Tsirelson's bound for a Bell operator with 4 + 4 observables

Hermitian operators Aᵢ on one system and Bⱼ on another all square to 1. Let E₀ be the least mean of H over all such operators and all states. Does the bound for numbers ±1 still hold?
  (a) H = A₁(B₁ + B₂ + 2B₃) + A₂(B₁ + B₃ + B₄) + A₃(2B₂ + 2B₃ + B₄) + A₄(B₂ − B₄)
  (b) H = A₁(2B₁ + B₂ + 2B₃) + A₂(B₁ − 2B₃ − 2B₄) + A₃(B₂ + 2B₃ + 2B₄) + A₄(2B₂ − 2B₄)
  (c) H = A₁(B₁ + B₂ + B₃) + A₂(B₁ − B₃ + B₄) + A₃(B₂ − B₃ − B₄) + A₄(B₂ − B₄)
  (d) H = A₁(2B₁ + 2B₂ + B₃) + A₂(2B₁ − 2B₃ + B₄) + A₃(2B₂ + B₃ + 2B₄) + A₄(B₂ + B₄)

Bounds are rounded outwards (lower ones down, upper ones up). Percentages come from the rounded numbers as printed.

(a) Write H = Σ AᵢCᵢ. With numbers ±1, the best A's give −Σ|Cᵢ|, and B₁ = 1 loses nothing. The signs of the B's give Σ|Cᵢ| = 12 for ++++, 10 for +++−, 2 for ++−+, 4 for ++−−, 8 for +−++, 4 for +−+−, 8 for +−−+, 8 for +−−−. So classically H ≥ −12.

For operators, with braces for anticommutators,
  C₁² = 6 + {B₁, B₂} + 2{B₁, B₃} + 2{B₂, B₃}
  C₂² = 3 + {B₁, B₃} + {B₁, B₄} + {B₃, B₄}
  C₃² = 9 + 4{B₂, B₃} + 2{B₂, B₄} + 2{B₃, B₄}
  C₄² = 2 − {B₂, B₄}
Weights are chosen roughly in proportion to 1/√⟨Cᵢ²⟩ at a numerical minimum of ⟨H⟩. The anticommutators cancel or fit into squares: W = C₁² + 2C₂² + C₃² + 5C₄² = 31 + {B₁, B₂} + 4{B₁, B₃} + 2{B₁, B₄} + 6{B₂, B₃} − 3{B₂, B₄} + 4{B₃, B₄} = 59 − [(1/3)(−2B₁ + 3B₂ − 4B₃ + 3B₄)² + (B₁ + B₂ − 2B₃)² + (14/3)(B₁ − B₃)²] ≤ 59. As ⟨AᵢCᵢ⟩² ≤ ⟨Cᵢ²⟩, Cauchy–Schwarz gives ⟨H⟩² ≤ (1 + 1/2 + 1 + 1/5)·59 = 1593/10, and E₀ ≥ −12.6215.

In a singlet, spin components along unit vectors a and b have the mean product −a·b, so an Aᵢ along Cᵢ gives minus its length. With Pauli matrices Z and X, take B₁ = Z, B₂ = (12/13)Z + (5/13)X, B₃ = Z, B₄ = (4/5)Z − (3/5)X. Then
  C₁ = (51/13)Z + (5/13)X, of length √2626/13
  C₂ = (14/5)Z − (3/5)X, of length √205/5
  C₃ = (302/65)Z + (11/65)X, of length √3653/13
  C₄ = (8/65)Z + (64/65)X, of length 8√65/65
and ⟨H⟩ ≤ −12.4469, which breaks the classical bound.

Hence −12.6215 ≤ E₀ ≤ −12.4469, a gap of 39% of the trial state's violation of the classical bound (12.4469 − 12 = 0.4469).

(b) The signs of the B's give Σ|Cᵢ| = 13 for ++++, 11 for +++−, 3 for ++−+, 13 for ++−−, 13 for +−++, 5 for +−+−, 7 for +−−+, 11 for +−−−. So classically H ≥ −13.

For operators,
  C₁² = 9 + 2{B₁, B₂} + 4{B₁, B₃} + 2{B₂, B₃}
  C₂² = 9 − 2{B₁, B₃} − 2{B₁, B₄} + 4{B₃, B₄}
  C₃² = 9 + 2{B₂, B₃} + 2{B₂, B₄} + 4{B₃, B₄}
  C₄² = 8 − 4{B₂, B₄}
Then W = 2C₁² + 2C₂² + 2C₃² + 3C₄² = 78 + 4{B₁, B₂} + 4{B₁, B₃} − 4{B₁, B₄} + 8{B₂, B₃} − 8{B₂, B₄} + 16{B₃, B₄} = 127 − [(−B₁ − 2B₂ + 4B₃ − 4B₄)² + 6(B₁ − B₂)²] ≤ 127. So ⟨H⟩² ≤ (1/2 + 1/2 + 1/2 + 1/3)·127 = 1397/6, and E₀ ≥ −15.2589.

Take B₁ = Z, B₂ = Z, B₃ = (3/5)Z + (4/5)X, B₄ = X. Then
  C₁ = (21/5)Z + (8/5)X, of length √505/5
  C₂ = −(1/5)Z − (18/5)X, of length √13
  C₃ = (11/5)Z + (18/5)X, of length √445/5
  C₄ = 2Z − 2X, of length 2√2
and ⟨H⟩ ≤ −15.1474, which breaks the classical bound.

Hence −15.2589 ≤ E₀ ≤ −15.1474, a gap of 5.2% of the trial state's violation of the classical bound (15.1474 − 13 = 2.1474).

(c) The signs of the B's give Σ|Cᵢ| = 5 for ++++, 7 for +++−, 5 for ++−+, 7 for ++−−, 7 for +−++, 3 for +−+−, 7 for +−−+, 3 for +−−−. So classically H ≥ −7.

For operators,
  C₁² = 3 + {B₁, B₂} + {B₁, B₃} + {B₂, B₃}
  C₂² = 3 − {B₁, B₃} + {B₁, B₄} − {B₃, B₄}
  C₃² = 3 − {B₂, B₃} − {B₂, B₄} + {B₃, B₄}
  C₄² = 2 − {B₂, B₄}
Then W = 5C₁² + 5C₂² + 5C₃² + 6C₄² = 57 + 5{B₁, B₂} + 5{B₁, B₄} − 11{B₂, B₄} = 82 − [(1/3)(3B₁ − 5B₂ − 5B₄)² + (8/3)(B₂ + B₄)²] ≤ 82. So ⟨H⟩² ≤ (1/5 + 1/5 + 1/5 + 1/6)·82 = 943/15, and E₀ ≥ −7.9289.

Take B₁ = Z, B₂ = (4/5)Z + (3/5)X, B₃ = −(3/5)Z + (4/5)X, B₄ = −(3/5)Z − (4/5)X. Then
  C₁ = (6/5)Z + (7/5)X, of length √85/5
  C₂ = Z − (8/5)X, of length √89/5
  C₃ = 2Z + (3/5)X, of length √109/5
  C₄ = (7/5)Z + (7/5)X, of length 7√2/5
and ⟨H⟩ ≤ −7.7986, which breaks the classical bound.

Hence −7.9289 ≤ E₀ ≤ −7.7986, a gap of 16% of the trial state's violation of the classical bound (7.7986 − 7 = 0.7986).

(d) The signs of the B's give Σ|Cᵢ| = 13 for ++++, 7 for +++−, 13 for ++−+, 7 for ++−−, 3 for +−++, 7 for +−+−, 7 for +−−+, 11 for +−−−. So classically H ≥ −13.

For operators,
  C₁² = 9 + 4{B₁, B₂} + 2{B₁, B₃} + 2{B₂, B₃}
  C₂² = 9 − 4{B₁, B₃} + 2{B₁, B₄} − 2{B₃, B₄}
  C₃² = 9 + 2{B₂, B₃} + 4{B₂, B₄} + 2{B₃, B₄}
  C₄² = 2 + {B₂, B₄}
Then W = 3C₁² + 3C₂² + 2C₃² + 6C₄² = 84 + 12{B₁, B₂} − 6{B₁, B₃} + 6{B₁, B₄} + 10{B₂, B₃} + 14{B₂, B₄} − 2{B₃, B₄} = 153 − [(3B₁ − 5B₂ + 2B₃ + B₄)² + (3/2)(2B₁ + B₂ − 3B₄)² + (9/2)(B₂ − B₄)²] ≤ 153. So ⟨H⟩² ≤ (1/3 + 1/3 + 1/2 + 1/6)·153 = 204, and E₀ ≥ −2√51 ≥ −14.2829.

Take B₁ = Z, B₂ = (4/5)Z + (3/5)X, B₃ = X, B₄ = (12/13)Z + (5/13)X. Then
  C₁ = (18/5)Z + (11/5)X, of length √445/5
  C₂ = (38/13)Z − (21/13)X, of length √1885/13
  C₃ = (224/65)Z + (193/65)X, of length √3497/13
  C₄ = (112/65)Z + (64/65)X, of length 16√65/65
and ⟨H⟩ ≤ −14.0921, which breaks the classical bound.

Hence −14.2829 ≤ E₀ ≤ −14.0921, a gap of 17% of the trial state's violation of the classical bound (14.0921 − 13 = 1.0921).